Weighted clusters for the SU(6) Heisenberg model on the bilayer honeycomb lattice, J = (1, 1)

SU(6) spins, each with six colours, sit on the infinite bilayer honeycomb lattice. Its 2D cell has four sites (A1 to A4), and A2(−1,0) is A2 shifted by (−1,0) cells. Each cell's eight bonds form two symmetry classes:
class 1, J₁ = 1: A1–A2, A1–A2(−1,0), A1–A2(0,−1), A3–A4, A3–A4(1,0), A3–A4(0,1) (in a layer, making separate nets)
class 2, J₂ = 1: A1–A4, A2–A3 (rungs, making dimers)
H = Σ J Pᵢⱼ counts each bond once. Pᵢⱼ swaps two sites' colours. Bound the ground-state energy per site, e.

Bounds are rounded outwards (lower ones down, upper ones up), and a tiny safety margin can shift even round values. Unless stated otherwise, gaps and percentages come from the printed numbers.

Let p₁, p₂ be the means of ⟨P⟩ over each class. Then e = 1.5 p₁ + 0.5 p₂. The contents of Young diagrams with at most six rows show p₁ ≥ −1 on a bond and p₂ ≥ −1 on a bond. Multiplying by 1.5 and 0.5 and summing gives e ≥ −2.0000.

Any state bounds e from above. These repeat a unit along the given cell vectors, perhaps with commuting or disjoint gates on top, so that interval arithmetic can evaluate them on the infinite lattice.
optimized unit | repeated by | e ≤
four unentangled spins | (1,0) (0,1) | 10⁻⁶
two 6-site clusters | (1,1) (1,−2) | −1.0277
two 6-site clusters joined by six 2-site gates | (1,0) (1,−3) | −1.0342

For Anderson's cluster bound, spread one cell's total couplings, 6 for p₁ and 2 for p₂, over the matching terms in a cluster, to make an operator W. Averaged over its symmetry copies, ⟨W⟩ = 4e in the ground state, so e ≥ λ/4 for its lowest eigenvalue λ. The weights can be tuned, and other terms added with weights that cancel over equivalent places, since neither changes that average. These are four of 16 clusters tried with tuned weights, each the best trade-off of bound and simplicity in its size range, except III, picked as a weaker contrast:
I, A1 with two of its four neighbours: A1, A2, A4
II, A1 with its four neighbours and two further sites: A1, A2, A4, A2(−1,0), A2(0,−1), A3(−1,0), A3(0,−1)
III, a class-1 bond with five of its six neighbours: A1, A2, A3, A1(1,0), A1(0,1), A2(−1,0), A2(0,−1)
IV, A1 with its four neighbours and four further sites: A1, A2, A4, A2(−1,0), A2(0,−1), A3(−1,0), A3(0,−1), A1(−1,0), A1(0,−1)

The table has certified lower bounds on e, with the number of free weights in brackets. The gap is from a row's best bound to the best trial state's energy, relative to 1.3675, that state's depth below the infinite-temperature energy 1/3.
cluster | sites | bonds by class | equal weights | tuned weights | added pair terms | added three-site terms | gap | seconds
I | 3 | 1+1 | −2.0001 | none free | none free | not run | 71% | <0.1
II | 7 | 5+3 | −1.7884 | −1.7501 (3) | −1.7084 (8) | −1.7084 (22) | 49% | 0.7
III | 7 | 5+1 | −1.8785 | −1.8468 (2) | −1.8056 (6) | −1.8056 (15) | 56% | 0.6
IV | 9 | 7+3 | −1.6590 | −1.6124 (4) | −1.5697 (13) | not run | 39% | 2
On IV, tuned weights close 7.5% of the gap from −1.6590 and added pair terms 6.8%.

Number the sites of IV from 1 to 9. Each row's terms share its weight evenly.
for | terms | equal weight | mean in a ground state of that W | tuned weight
p₁ | 1–2 | 6/7 | −0.993 | 0.73
p₁ | 1–4, 1–5 | 12/7 | −0.624 | 2.67
p₁ | 3–6, 3–7 | 12/7 | −0.751 | 1.38
p₁ | 4–8, 5–9 | 12/7 | −0.941 | 1.22
p₂ | 1–3 | 2/3 | −0.890 | 1.15
p₂ | 4–6, 5–7 | 4/3 | −0.917 | 0.85
Equal weights let p₁ be −0.993 on 1–2 but −0.624 on the equivalent 1–4. Tuning gives these two terms the weights 0.73 and 1.3, and both means become −0.771 in a mixture of the tuned W's lowest states. For the Young diagrams [3,2,1,1,1,1], [2,2,2,1,1,1], [4,1,1,1,1,1], [3,2,2,1,1], [2,2,2,2,1], W's lowest levels are −6.4503, −6.4487, −6.3884, −5.8364, −5.8304, and no other sector goes below the least of them. With these rounded weights, interval Cholesky factorization proves W ≥ −6.4503, so e ≥ −1.6126. The table's −1.6124 comes from a separate certificate, with the weights tuned to seven decimals.

That optimum still tells apart operators that the lattice makes equivalent. Added terms equalize the sets (a), (b) and (c) in turn.
set | added terms | mean just before its turn | weight
(a) | P on 1–8, 1–9 | −0.189 | 0.826
(a) | P on 2–4, 2–5 | −0.466 | −0.643
(a) | P on 4–5 | −0.208 | −0.197
(a) | P on 6–7 | −0.215 | 0.008
(a) | P on 8–9 | −0.160 | 0.006
(b) | P on 1–6, 1–7 | −0.530 | 0.86
(b) | P on 2–3 | −0.581 | −0.269
(b) | P on 3–4, 3–5 | −0.690 | −0.576
(b) | P on 6–8, 7–9 | −0.622 | −0.015
(c) | P on 2–6, 2–7 | −0.259 | −0.065
(c) | P on 3–8, 3–9 | −0.119 | 0.025
(c) | P on 4–7, 5–6 | −0.105 | 0.04
The six earlier weights are now 1.988, 3.491, 0.264, 0.257, 1.671, 0.329. With this rounding, W ≥ −6.2792, so e ≥ −1.5698, a gain of 0.0428. With unrounded weights, the three steps bring 56%, 41% and 3% of the gain. The table's −1.5697 comes from a separate certificate, with the weights tuned to seven decimals.

The best lower bound is the table's entry for IV with added pair terms, whose certificate isn't printed. So −1.5697 ≤ e ≤ −1.0342, which is 1.0342 to 1.5697 below the unentangled state's 0.
uncertified mean | optimum of cluster IV | best trial state | difference × coefficient in e
p₁ | −0.7422 | −0.3662 | 0.5640
p₂ | −0.9126 | −0.9699 | −0.0287
The last column adds up to 0.5353, which differs from cluster IV's gap of 0.5355 owing to rounding.

Retuning cluster II, without added terms, at other values of J₂ gives these bounds, beside its uncertified means:
J₂ | e ≥ | p₁ | p₂
0.25 | −1.5534 | −1.00 | −0.44
0.5 | −1.6102 | −0.99 | −0.47
0.75 | −1.6727 | −0.98 | −0.54
1.25 | −1.8509 | −0.87 | −0.88
1.5 | −1.9660 | −0.84 | −0.95
2 | −2.2087 | −0.82 | −0.98